Using the spin of an open shell in a 2-RDM bound: 6 electrons in 6 orbitals of FeN⁺ at 1.36 Å

FeN⁺, with its nuclei 1.36 Å apart along z. We keep 6 electrons in 6 localized ROHF/def2-SVP orbitals of the triplet, and freeze the other 26. Filled in the mean field: 1 = σ(Fe–N), 2 = πx(Fe–N). Half filled: 3 = dx²−y²(Fe), 4 = πy*(Fe–N). Empty: 5 = πx*(Fe–N), 6 = σ*(Fe–N).

H = Σ h_pq E_pq + ½ Σ (pq|rs)(E_pq E_rs − δ_qr E_ps), where E_pq = a_p†a_q + b_p†b_q, and a and b annihilate up and down electrons. Our bounds are for this finite model, defined by these rounded integrals, with h_pq = h_qp, (pq|rs) = (qp|rs) = (rs|pq) and all others zero. All energies are in millihartree.
h11 = −4257, h22 = −3551, h33 = −4093, h44 = −3926, h55 = −3516, h66 = −3228, h13 = 24, h16 = −409, h25 = −640, h36 = −24
(11|11) = 758, (11|22) = 584, (11|33) = 704, (11|44) = 688, (11|55) = 634, (11|66) = 621, (22|22) = 565, (22|33) = 545, (22|44) = 534, (22|55) = 577, (22|66) = 549, (33|33) = 918, (33|44) = 764, (33|55) = 636, (33|66) = 525, (44|44) = 754, (44|55) = 612, (44|66) = 545, (55|55) = 634, (55|66) = 571, (66|66) = 626
(12|12) = 23, (13|13) = 24, (14|14) = 17, (15|15) = 15, (16|16) = 181, (23|23) = 15, (24|24) = 13, (25|25) = 204, (26|26) = 23, (34|34) = 31, (35|35) = 20, (36|36) = 13, (45|45) = 21, (46|46) = 14, (56|56) = 19
(11|13) = −3, (11|16) = 82, (11|25) = 122, (11|36) = 3, (22|13) = −5, (22|16) = −6, (22|25) = 10, (22|36) = −6, (33|13) = −9, (33|16) = 191, (33|25) = 232, (33|36) = 14, (44|13) = 5, (44|16) = 149, (44|25) = 172, (44|36) = 16, (55|13) = −10, (55|16) = 47, (55|25) = 67, (55|36) = −3, (66|13) = 3, (66|16) = −39, (66|25) = −12, (66|36) = −3
(12|15) = 3, (12|23) = 7, (12|26) = −11, (12|35) = 5, (12|56) = 16, (13|16) = −7, (13|25) = −13, (13|36) = 15, (14|34) = −8, (14|46) = 8, (15|23) = 3, (15|26) = 12, (15|35) = 5, (16|25) = 162, (16|36) = 9, (23|26) = −2, (23|35) = 16, (23|56) = 5, (24|45) = 11, (25|36) = 6, (26|35) = 3, (26|56) = −7, (34|46) = −6, (35|56) = 5

How cheaply can we narrow the window on the energy E of the lowest triplet, and how much comes from its spin alone? The variational 2-RDM (two-electron reduced density matrix) lower bound, or bootstrap, is a semidefinite program. Its unknowns are the one- and two-body moments (expectation values), and it minimizes ⟨H⟩ under conditions that the true state meets. The moments that it finds, the minimizer, need not be those of any state. They can be taken real, and averaged over spin rotations and the changes of orbitals' signs that leave H unchanged. For an open shell, averaging over rotations makes the program smaller but the bound weaker. We start with the sum rules ⟨N⟩ = 6, ⟨E_pq N⟩ = 6⟨E_pq⟩ and ⟨S²⟩ = 2, and with ⟨O†O⟩ ≥ 0 for every O that removes two electrons (the P condition), adds two (Q) or moves one (G). Our plan from the start is to take the state with Sz = S in place of the average over rotations. In the first step we compare that with some cheap conditions, and then we set a target for the gap. At each later step we try further conditions, going on to larger ones, up to a limit, if none gains much. We shortlist them by their results, and from that list keep the cheapest that meets the target, or else the cheapest that gains at least nine tenths as much as the best.

For orbital 1, say, α1 = a1†a1, β1 = b1†b1, α1′ = 1 − α1, n1 = E11, m1 = 2 − n1, S1 is its spin, and z1 and s1 project on zero and single occupation. A configuration lists the number of electrons in each orbital. The upper bound comes from a truncated configuration-interaction (CI) trial state, here CI with a fixed number of electrons in each group of orbitals (2 in {1,6}, 2 in {2,5}, 1 in {3}, 1 in {4}), at −14549.79. Its main configurations, with their weights rounded down, are 221100 86.3%, 201120 3.8%, 111111 3.6%, 211110 2.8%, 121101 1.4%, 021102 1.3%. We build several such states with the help of full CI, which is affordable here, and pick one with a small error. Full CI also guides the search, by showing how much is left to gain. Numbers are computed in floating point unless they are called proved. Proved bounds are rounded outwards. Unproved energies and gains can be off by 1 in their last digit, as we round them so that they add up. Working uses the printed numbers, an expectation value given without working uses the unrounded moments, and a 0 may be a small number rounded.

Step 1. P, Q and G give −14570.17, which leaves a gap of 20.38. We show a few of the moments, rounded, in units of 10⁻³. We mostly pick ones that differ a lot from the trial state's, or that a test below depends on.
moment | meaning | trial state | minimizer
z1 | σ(Fe–N) empty | 19 | 29
z2 | πx(Fe–N) empty | 42 | 68
S1·S4 | spin correlation of σ(Fe–N) and πy*(Fe–N) | 6 | 25
S2·S4 | spin correlation of πx(Fe–N) and πy*(Fe–N) | −15 | −28
S4·S6 | spin correlation of πy*(Fe–N) and σ*(Fe–N) | −8 | 7
E32E53 | electrons from πx(Fe–N) to dx²−y²(Fe) and from dx²−y²(Fe) to πx*(Fe–N) | −241 | −354
E51E62 | electrons from σ(Fe–N) to πx*(Fe–N) and from πx(Fe–N) to σ*(Fe–N) | 75 | 123
Against the trial state, the minimizer changes the terms of H that move no electrons by +21.4. Among the others, it saves most on moving two electrons from σ(Fe–N) and πx(Fe–N) to πx*(Fe–N) and σ*(Fe–N) (−12.9), then an electron from πx(Fe–N) to πx*(Fe–N) (−11.6), then a pair from πx(Fe–N) to πx*(Fe–N) (−10.2).

In this step we search separately for inequalities that involve the total spin, and reserve up to two numbered tests for them, even if other kinds of test promise more. To find the other numbered tests, we scan thousands of simple inequalities at the minimizer, and pick a few that it breaks, favouring short ones with a large estimated gain.

(1) While πx(Fe–N) holds one electron, the other orbitals have spin ½ or 3/2, to make 1 in all. Then S2·S = ½(S² + S2² − (S − S2)²) is 1 or −½. So S2·S ≥ −½ s2.
⟨S2·S⟩ = ⟨¾ s2 + S1·S2 + S2·S3 + S2·S4 + S2·S5 + S2·S6⟩ = ¾(44) + (−19) + (−27) + (−28) + (−22) + 10 = −53
⟨½ s2 + S2·S⟩ = ½(44) + (−53) = −31, which is impossible. The trial state gives 19.2.

(2) The spin of πy*(Fe–N) can couple to σ(Fe–N) only while that holds one electron, and S1·S4 is −¾ in a singlet and ¼ in a triplet. So S1·S4 ≤ ¼ s1.
⟨¼ s1 − S1·S4⟩ = ¼(51) − 25 = −12.25, which is impossible. The trial state gives 7. Mixing in 12.25/19.25 ≈ 64% of the trial state would repair it, so alone it can close at most that much of the gap.

Erdahl's T2 condition is ⟨O†O + OO†⟩ ≥ 0 for any sum O of products of a creator followed by two annihilators. The three-body terms cancel.
(3) This tests the amplitude for moving an electron from πx(Fe–N) to πx*(Fe–N) with the T2 operators u = a3†a2a5, v = b3†a2b2 and w = b3†a5b5, writing (u,v) for ⟨u†v + vu†⟩.
(u,u) = ⟨α2α3′α5 + α2′α3α5′⟩ = ⟨α5 + α2′α3 − α2′α5 − α3α5⟩ = 91 + 54 − 86 − 50 = 9
(v,v) = ⟨α2β2β3′ + α2′β2′β3⟩ = ⟨1 − α2′ − β2′ − β3 + α2′β2′ + α2′β3 + β2′β3⟩ = 1000 − 89 − 89 − 500 + 68 + 35 + 54 = 479
(w,w) = ⟨β3′α5β5 + β3α5′β5′⟩ = ⟨β3 − β3α5 − β3β5 + α5β5⟩ = 500 − 40 − 50 + 66 = 476
(u,v) = ⟨a5†b3†b2a3⟩ = −99
(u,w) = ⟨−a3†b5†b3a2⟩ = 99
(v,w) = ⟨a5†b5†b2a2⟩ = −216
For O = 7u + v − w, (O,O) = 49(9) + 479 + 476 + 14(−99) − 14(99) − 2(−216) = −944, which is impossible. The trial state gives 246.

T1 is like T2, but for products of three annihilators. Braces limit O to some orbitals. Three sets in braces give the orbitals for each of O's three factors. Doublet or quartet limits O to that spin. We can ask that a few orbitals have a positive reduced density matrix, with only the electron numbers and spins that the other orbitals can complete. Its higher moments are new unknowns, shared with any other condition on those orbitals.
A condition's cost is its number of Lagrange multipliers: one for an equation or inequality, and r(r + 1)/2 for each spin block with r rows, which makes 2034 for P, Q and G. Its least eigenvalue is that of its matrix at the current minimizer, in the moments' units, with a row for each distinct product of operators. Its gain is the rise in the bound when we add it and solve again. A density matrix has a row for each allowed state. Higher moments are chosen to make the least eigenvalue as large as possible, even where kept conditions share them.
Instead of averaging over rotations, we can take the member |ψ⟩ of the multiplet with Sz = S. Its up and down moments are then separate unknowns, the sum rules say that N↑ − 4, N↓ − 2 and S₊ = Σ a_p†b_p annihilate it, and each block has one change in Sz instead of one spin.
To search for good orbitals for a type of condition, we estimate the gains of many choices, solve with up to three of the most promising, and list the best. Other candidates may just take the orbitals of a numbered test. In all we solve with 17 conditions, and list 9.
condition | cost | least eigenvalue | gain
(2) alone | 1 | – | 0.15
(1) for every choice of orbitals | 6 | – | 0.30
(2) for every choice of orbitals | 30 | – | 0.23
density matrix of {2,3,5} | 103 | −3.0 | 2.05
T2 on {2,5}†{1,6}{3,4} | 172 | −27 | 3.74
quartet T2 on {1,2,5,6} | 300 | −14 | 3.12
T2 on {2,3,5} | 423 | −41 | 1.96
T1 on {1,2,3,5,6} | 875 | −29 | 7.33
P, Q and G for Sz = S | 5772 | – | 12.01
Taking Sz = S gains most in this table, but we put a low cap on the others' cost. Adding all of T1 instead would gain 12.40 at a cost of 2695. As planned, we take Sz = S from now on, and the gap falls to 8.37. We set a target of 2.

Step 2. The unit is now 10⁻⁴.
moment | meaning | trial state | minimizer
m2 | holes in πx(Fe–N) | 1508 | 1662
α1 − β1 | spin density of σ(Fe–N) | 183 | 204
α3 − β3 | spin density of dx²−y²(Fe) | 9815 | 9778
E61E25 | electrons from σ(Fe–N) to σ*(Fe–N) and from πx*(Fe–N) to πx(Fe–N) | 956 | 1213
E61E52 | electrons from σ(Fe–N) to σ*(Fe–N) and from πx(Fe–N) to πx*(Fe–N) | −3529 | −3878

The negative eigenvalues of the whole T1 matrix, over spin orbitals, add up to −990 in those units, with most weight on products of the orbitals 126 (11%), 256 (11%), 156 (7%) and 125 (6%). Those of T2 add up to −4631, led by 5†26 (4%), 5†16 (4%), 6†16 (4%) and 1†25 (4%).

(4) This tests the amplitude for moving two electrons from σ(Fe–N) and πx*(Fe–N) to πx(Fe–N) and σ*(Fe–N) with the T1 operators u = b2a5a6, v = a1a5b5 and w = a1b2a5.
(u,u) = ⟨β2α5α6 + β2′α5′α6′⟩ = ⟨β2′ − β2′α5 − β2′α6 + α5α6⟩ = 768 − 619 − 203 + 132 = 78
(v,v) = ⟨α1α5β5 + α1′α5′β5′⟩ = ⟨α1′ − α1′α5 − α1′β5 + α5β5⟩ = 399 − 126 − 144 + 479 = 608
(w,w) = ⟨α1β2α5 + α1′β2′α5′⟩ = ⟨α5 + α1′β2′ − α1′α5 − β2′α5⟩ = 1015 + 189 − 126 − 619 = 459
(u,v) = ⟨−a6†b2†b5a1⟩ = −283
(u,w) = ⟨−a6†a1β2′ + a6†a1α5⟩ = −11 + (−76) = −87
(v,w) = ⟨b5†b2α1′ − b5†b2α5⟩ = 43 − (−316) = 359
For O = 3u + 2v − w, (O,O) = 9(78) + 4(608) + 459 + 12(−283) − 6(−87) − 4(359) = −717, which is impossible. The trial state gives 56.

(5) This tests the amplitude for moving two electrons from σ(Fe–N) and πx*(Fe–N) to πx(Fe–N) and σ*(Fe–N) with the T2 operators u = a1†b2a5, v = a6†a5b5 and w = a6†b2a5.
(u,u) = ⟨α1′β2α5 + α1β2′α5′⟩ = ⟨β2′ − α1′β2′ + α1′α5 − β2′α5⟩ = 768 − 189 + 126 − 619 = 86
(v,v) = ⟨α5β5α6′ + α5′β5′α6⟩ = ⟨α6 + α5β5 − α5α6 − β5α6⟩ = 437 + 479 − 132 − 171 = 613
(w,w) = ⟨β2α5α6′ + β2′α5′α6⟩ = ⟨α5 − β2′α5 + β2′α6 − α5α6⟩ = 1015 − 619 + 203 − 132 = 467
(u,v) = ⟨a6†b2†b5a1⟩ = 283
(u,w) = ⟨a6†a1β2′ − a6†a1α5⟩ = 11 − (−76) = 87
(v,w) = ⟨−b5†b2α5 + b5†b2α6⟩ = −(−316) + 48 = 364
For O = 3u − 2v + w, (O,O) = 9(86) + 4(613) + 467 − 12(283) + 6(87) − 4(364) = −637, which is impossible. The trial state gives 143.

T2′ extends T2 by letting each of its two squares add its own single annihilators, on any of the same orbitals, to O. Spin-resolved P, Q and G count only the part of O|ψ⟩ whose spin equals its Sz = M ≥ 0. With O′ = [S₊, O] and O″ = [S₊, O′], its squared norm is ⟨O†O⟩ − ⟨O′†O′⟩/(2M + 2) + ⟨O″†O″⟩/(2(2M + 2)(2M + 3)).
We solve with 15 conditions, and list 11.
condition | cost | least eigenvalue | gain
(5) with any coefficients | 6 | −51 | 0.08
(4) with any coefficients | 6 | −56 | 0.13
T2 on {1,6}†{5}{2,5} | 78 | −58 | 0.19
T2 on {3,6} | 116 | −11 | 0.01
T2′ on {2,5}†{1}{6} | 216 | −23 | 0.04
T2′ on {3,6} | 216 | −11 | 0.01
T1 on {1,2,5,6} | 620 | −80 | 1.51
T2 on {1,2,5,6}†{2}{2,5,6} | 884 | −46 | 0.28
spin-resolved Q | 906 | −9.0 | 0.03
spin-resolved P | 906 | −13 | 0.04
spin-resolved G | 3960 | −52 | 0.51
We keep T1 on {1,2,5,6}, and the gap falls to 6.86.

Step 3.
moment | meaning | trial state | minimizer
m1n6 | holes in σ(Fe–N) times electrons in σ*(Fe–N) | 1264 | 1375
α1 − β1 | spin density of σ(Fe–N) | 183 | 211
α3 − β3 | spin density of dx²−y²(Fe) | 9815 | 9785
S1·S6 | spin correlation of σ(Fe–N) and σ*(Fe–N) | −293 | −350
E61E52 | electrons from σ(Fe–N) to σ*(Fe–N) and from πx(Fe–N) to πx*(Fe–N) | −3529 | −4003

The negative eigenvalues of T1 add up to −469, led by 156 (8%), 123 (7%), 126 (6%) and 356 (6%). Those of T2 add up to −2385, led by 5†25 (4%), 6†16 (3%), 5†26 (3%) and 2†15 (3%).

(6) This tests the amplitude for moving an electron from dx²−y²(Fe) to σ*(Fe–N) with the T1 operators u = b1a6b6, v = a1b3b6 and w = b2a5b6.
(u,u) = ⟨β1α6β6 + β1′α6′β6′⟩ = ⟨β1′ − β1′α6 − β1′β6 + α6β6⟩ = 603 − 242 − 551 + 198 = 8
(v,v) = ⟨α1β3β6 + α1′β3′β6′⟩ = ⟨α1′ − α1′β3 − α1′β6 + β3β6⟩ = 391 − 14 − 202 + 10 = 185
(w,w) = ⟨β2α5β6 + β2′α5′β6′⟩ = ⟨β2′ − β2′α5 − β2′β6 + α5β6⟩ = 731 − 547 − 121 + 223 = 286
(u,v) = ⟨−a6†b1†b3a1⟩ = 55
(u,w) = ⟨a6†b1†b2a5⟩ = −44
(v,w) = ⟨−a5†b2†b3a1⟩ = −15
For O = 5u − v + w, (O,O) = 25(8) + 185 + 286 − 10(55) + 10(−44) − 2(−15) = −289, which is impossible. The trial state gives 398. So alone it can close at most 289/687 ≈ 42% of the gap.

We solve with 28 conditions, and list 12. From a long list like this one we also drop some at random, but never the best of all.
condition | cost | least eigenvalue | gain
(6) alone | 1 | – | 0.09
T1 on {6}{1,2}{3,5,6} | 230 | −14 | 0.11
T2 on {1,3,6}†{2,5}{2,5} | 252 | −16 | 0.04
density matrices of {1,3,6}, {2,3,6}, {3,4,6} and {3,5,6} | 820 | – | 0.26
T2′ on {1,3,6}†{3}{2,5} | 854 | −15 | 0.09
spin-resolved Q | 906 | −2.2 | 0.02
spin-resolved P | 906 | −7.0 | 0.05
T2 on {1,3,6}†{1,6}{2,5} | 1488 | −21 | 0.20
T2′ on {1,2,6}†{5,6}{1,5,6} | 1812 | −24 | 0.76
T1 on {1,2,3,5,6} | 2660 | −30 | 0.78
spin-resolved G | 3960 | −24 | 0.27
T2′ on {1,2,3,5,6}†{1,2,5}{1,2,5} | 5210 | −43 | 1.63
We keep T2′ on {1,2,3,5,6}†{1,2,5}{1,2,5}, and the gap falls to 5.23.

Step 4.
moment | meaning | trial state | minimizer
m2 | holes in πx(Fe–N) | 1508 | 1598
n6 | electrons in σ*(Fe–N) | 890 | 991
α2 − β2 | spin density of πx(Fe–N) | −138 | −101
α3 − β3 | spin density of dx²−y²(Fe) | 9815 | 9782
E61E52 | electrons from σ(Fe–N) to σ*(Fe–N) and from πx(Fe–N) to πx*(Fe–N) | −3529 | −3796
Against the trial state, the minimizer changes the terms of H that move no electrons by +7.1. Among the others, it saves most on moving two electrons from σ(Fe–N) and πx(Fe–N) to πx*(Fe–N) and σ*(Fe–N) (−8.4).

The negative eigenvalues of T1 add up to −351, led by 156 (8%), 133 (8%), 123 (7%) and 335 (7%). Those of T2 add up to −1552, led by 6†16 (4%), 1†16 (4%), 3†56 (3%) and 5†25 (3%).

We solve with 13 conditions, and list 11.
condition | cost | least eigenvalue | gain
density matrices of {1,3,6}, {2,3,6}, {3,4,6} and {3,5,6} | 820 | – | 0.27
spin-resolved P | 906 | −5.1 | 0.03
spin-resolved Q | 906 | −2.9 | 0.02
T2′ on {1,3,6} | 1896 | −24 | 0.09
T2 on {2,3,5,6}†{1,3,6}{1,3,6} | 2508 | −26 | 0.11
T1 on {1,2,3,5,6} | 2660 | −28 | 0.51
T2′ on {2,3,5,6}†{1,3,6}{1,3,6} | 3578 | −26 | 0.12
spin-resolved G | 3960 | −9.8 | 0.14
all of T1 | 8610 | −28 | 0.65
T2′ on {1,2,5,6} | 9912 | −57 | 1.36
T2 on {1,2,3,5,6}†{1,3,5,6}{1,3,5,6} | 13140 | −32 | 0.31
We keep T2′ on {1,2,5,6}, and the gap falls to 3.87.

Step 5.
moment | meaning | trial state | minimizer
n6 | electrons in σ*(Fe–N) | 890 | 969
α2 − β2 | spin density of πx(Fe–N) | −138 | −117
α3 − β3 | spin density of dx²−y²(Fe) | 9815 | 9787
E63m3 | an electron from dx²−y²(Fe) to σ*(Fe–N), times holes in dx²−y²(Fe) | 0 | 55
E61E52 | electrons from σ(Fe–N) to σ*(Fe–N) and from πx(Fe–N) to πx*(Fe–N) | −3529 | −3674

The negative eigenvalues of T1 add up to −327, led by 156 (11%), 126 (7%), 233 (7%) and 335 (7%). Those of T2 add up to −1368, led by 1†16 (3%), 2†16 (3%), 6†16 (3%) and 3†16 (3%).

(7) This tests the amplitude for moving an electron from dx²−y²(Fe) to σ*(Fe–N) with the T1 operators u = a3b3b5, v = a2b2b5 and w = a3b5b6.
(u,u) = ⟨α3β3β5 + α3′β3′β5′⟩ = ⟨1 − α3 − β3 − β5 + α3β3 + α3β5 + β3β5⟩ = −2, which is already impossible
(v,v) = ⟨α2β2β5 + α2′β2′β5′⟩ = ⟨β5 + α2′β2′ − α2′β5 − β2′β5⟩ = 13
(w,w) = ⟨α3β5β6 + α3′β5′β6′⟩ = ⟨1 − α3 − β5 − β6 + α3β5 + α3β6 + β5β6⟩ = 177
(u,v) = ⟨a3†b3†b2a2⟩ = −4
(u,w) = ⟨b6†b3 − b6†b3α3 − b6†b3β5⟩ = 38
(v,w) = ⟨−a3†b6†b2a2⟩ = 1
For O = 5u + v − w, (O,O) = 25(−2) + 13 + 177 + 10(−4) − 10(38) − 2(1) = −282, which is impossible. The trial state gives 180.

We solve with 11 conditions, and list 10.
condition | cost | least eigenvalue | gain
(7) with any coefficients | 6 | −11 | 0.02
spin-resolved P | 906 | −7.2 | 0.02
spin-resolved Q | 906 | −3.6 | 0.02
T2 on {1,3,6} | 1422 | −18 | 0.08
spin-resolved G | 3960 | −17 | 0.12
all of T1 | 8610 | −29 | 0.53
T2′ on {1,3,4,6} | 9912 | −19 | 0.16
T2 on {1,2,3,5,6}†{1,2,3,5}{1,2,3,5,6} | 31620 | −41 | 0.56
T2 on {1,2,3,5,6} | 33350 | −41 | 0.73
T2′ on {1,2,3,5,6} | 36960 | −57 | 0.89
We keep T2′ on {1,2,3,5,6}, and the gap falls to 2.98.

In one more step we solve with 7 conditions, but the one that we would keep narrows the gap by only 2%. We stop without it.

The bound falls short of the target. All three spin-resolved conditions, in place of our additions, would leave 7.82. Leaving out each addition in turn would lose 0.00, 0.00, 0.00 and 0.89. For comparison, P, Q and G for Sz = S would leave 5.99 with all of T1 at a cost of 8610, or 2.87 with all of T2′ at a cost of 109632.

For the conditions that we kept, the Lagrange multipliers write H as a constant plus terms with nonnegative expectation values (a sum-of-squares certificate, too long to print). Rounding them and the trial state, checking in exact arithmetic and rounding the result outwards proves −14552.77 ≤ E ≤ −14549.78.
Evaluating the certificate in the trial state shows where the remaining gap is, rounded so as to add up: 0.01 in P, 0.02 in Q, 0.88 in G, 0.03 in T1 on {1,2,5,6} and 2.04 in T2′ on {1,2,3,5,6}. The other conditions have under 0.01 each. Full CI gives −14551.05, so 1.26 of the gap is the trial state's own error.